Particular solutions in a convex quadrilateral

The vertices are A(0, 0), B(3, 0), C(6, 1) and D(3, 3), anticlockwise. Enclose the lowest eigenvalues of the continuum −∇² with hard walls.

Bounds are rounded outwards (lower ones down, upper ones up), and the relative error ε is rounded up.

In polar coordinates about a corner, with θ = 0 on the next side and continuous across the polygon, write [ν] = J_ν(1.63r) sin νθ. If ν is a multiple of 180°/angle, this vanishes on both adjacent sides. The sum u of the terms below solves −∇²u = 1.63²u exactly, and is fitted to be small on the walls. Every fit starts from an accurate finite-element estimate of the level.

corner | angle | terms | r, θ at (3.2, 1.4) | value there
A | 45° | none | 3.493, 23.6° | 0
B | 161.57° | 1.22[1.114] + 0.32[2.228] − 0.12[3.342] − 0.42[4.456] + 0.87[5.571] + 1.29[6.685] | 1.414, 63.4° | 0.722
C | 52.13° | 0.01[3.453] | 2.828, 25.6° | 0.004
D | 101.31° | 0.56[1.777] + 0.07[3.553] + 0.12[5.330] | 1.612, 52.1° | 0.276

side | u at its midpoint, corner by corner | proved bound on its size along the side
AB | −0.0005 − 0.0022 = −0.0027 | 0.019
BC | 0.0003 | 0.019
CD | −0.026 | 0.028
DA | −0.009 − 0.001 = −0.010 | 0.021

On the disc of radius 1.2 about (3.2, 1.4), the angular mean of u is 1.002 J₀(1.63r), whose square integrates to 1.002²π×1.2²(J₀² + J₁²), with J₀ = 0.249 and J₁ = 0.579 at the rim. So ‖u‖ ≥ 1.34. Then ε = (wall maximum)√area/‖u‖ ≤ 0.028√9/1.34 ≤ 0.063, and Moler–Payne puts a level between 1.63²/(1 ± ε), in [2.49, 2.84]. It is λ₁, since finite elements prove λ₂ ≥ 5.18. Longer sums, with the wavenumber refitted, give:

terms | relative error ε | lower | upper | time
16 | 0.016 | 2.613 | 2.699 | 0.1 s
24 | 0.0017 | 2.6531 | 2.6623 | 0.2 s
32 | 0.00016 | 2.65730 | 2.65816 | 0.2 s
40 | 7.4×10⁻⁶ | 2.657708 | 2.657749 | 0.3 s
48 | 1.1×10⁻⁶ | 2.6577255 | 2.6577314 | 0.4 s

With one corner left out and all 32 terms placed at the others, ε is 0.017 without B (ν = 1.114), 0.0015 without D (ν = 1.777), 0.00043 without C (ν = 3.453) and 0.00015 without A (ν = 4).

Higher levels are enclosed in the same way, and numbered by finite-element bounds on their neighbours.

level | the one before ≤ | the next ≥ | ε, 48 terms | enclosure
2 | 2.66 | 7.24 | 4.2×10⁻⁶ | 5.236766 to 5.236811
3 | 5.24 | 8.55 | 2.2×10⁻⁶ | 7.335674 to 7.335707
4 | 7.34 | 10.8 | 1.6×10⁻⁵ | 8.71230 to 8.71259